Proving the ground-state spin of heptafulvene as a hopping varies

The molecule is C₈H₈, with the SMILES C=C1C=CC=CC=C1. Its eight carbons, numbered in that order, have one π orbital each, and the eight bonds are 1–2–…–8 and 2–8. The Hamiltonian is H = −t Σ hᵢⱼ + U Σ nᵢ↑nᵢ↓, where hᵢⱼ = Σσ (c†ᵢσ cⱼσ + h.c.) hops along a bond. Here t = 1 and U = 2, so energies are in units of t.

Let H(λ) be this Hamiltonian with the hopping on 4–5 and 6–7 multiplied by λ. E(S) is the finite model's lowest energy with eight electrons and total spin S. Which spin is lowest at each point of 1 ≤ λ ≤ 2?

Lower bounds are rounded down, intervals where the spin is proved are rounded inwards, and those that contain a crossing outwards. Percentages come from the printed intervals.

Values on a grid prove nothing in between, but each E is a minimum of functions linear in λ, and so is concave. It therefore lies above the chord through any two lower bounds, between their points, and below the straight line ⟨H(λ)⟩ of any one trial state, whose slope is that state's hopping energy on the scaled bonds per unit λ. The lower bounds below come from verified Cholesky factorizations (the numbers of multiplets are 1764 for S = 0 and 2352 for S = 1; 14 s in all), and the lines from the lowest state at each point, rounded upwards.

λ | E(0) ≥ | line above E(0) | E(1) ≥ | line above E(1) | other spins ≥
1 | −6.6015 | −4.781 − 1.8204λ | −6.2136 | −3.4017 − 2.8118λ | −4.8208
1.495 | −7.7402 | −3.6351 − 2.7458λ | −7.7407 | −2.8058 − 3.3008λ | −5.7162
1.5 | −7.7539 | −3.6232 − 2.7537λ | −7.7572 | −2.8007 − 3.3042λ | −5.7300
2 | −9.2915 | −2.6353 − 3.328λ | −9.4779 | −2.3735 − 3.5521λ | −7.2854

The lines above E(1) from λ = 1.5 and 2 meet at λ ≈ 1.723276, at a height of −8.4947. The nearest rival chord, under E(0), is at −8.4405 there and clears both ends too, so S = 1 on that whole interval. The points were chosen one at a time, each near the middle of a long stretch that was still open. Using every interval's chords and the lines from its two ends, they decide this much:

point added | proved | share of the range left open
1 and 2 | S = 0 on (1, 1.26); S = 1 on (1.79, 2) | 53%
1.5 | S = 0 on (1, 1.489); S = 1 on (1.497, 2) | 0.80%
1.495 | S = 0 on (1, 1.4931); S = 1 on (1.4948, 2) | 0.17%

The singlet and the triplet cross somewhere in 1.4931 ≤ λ ≤ 1.4948. At λ = 1.495 their lines' slopes are −2.7458 and −3.3008, so raising λ favours the triplet.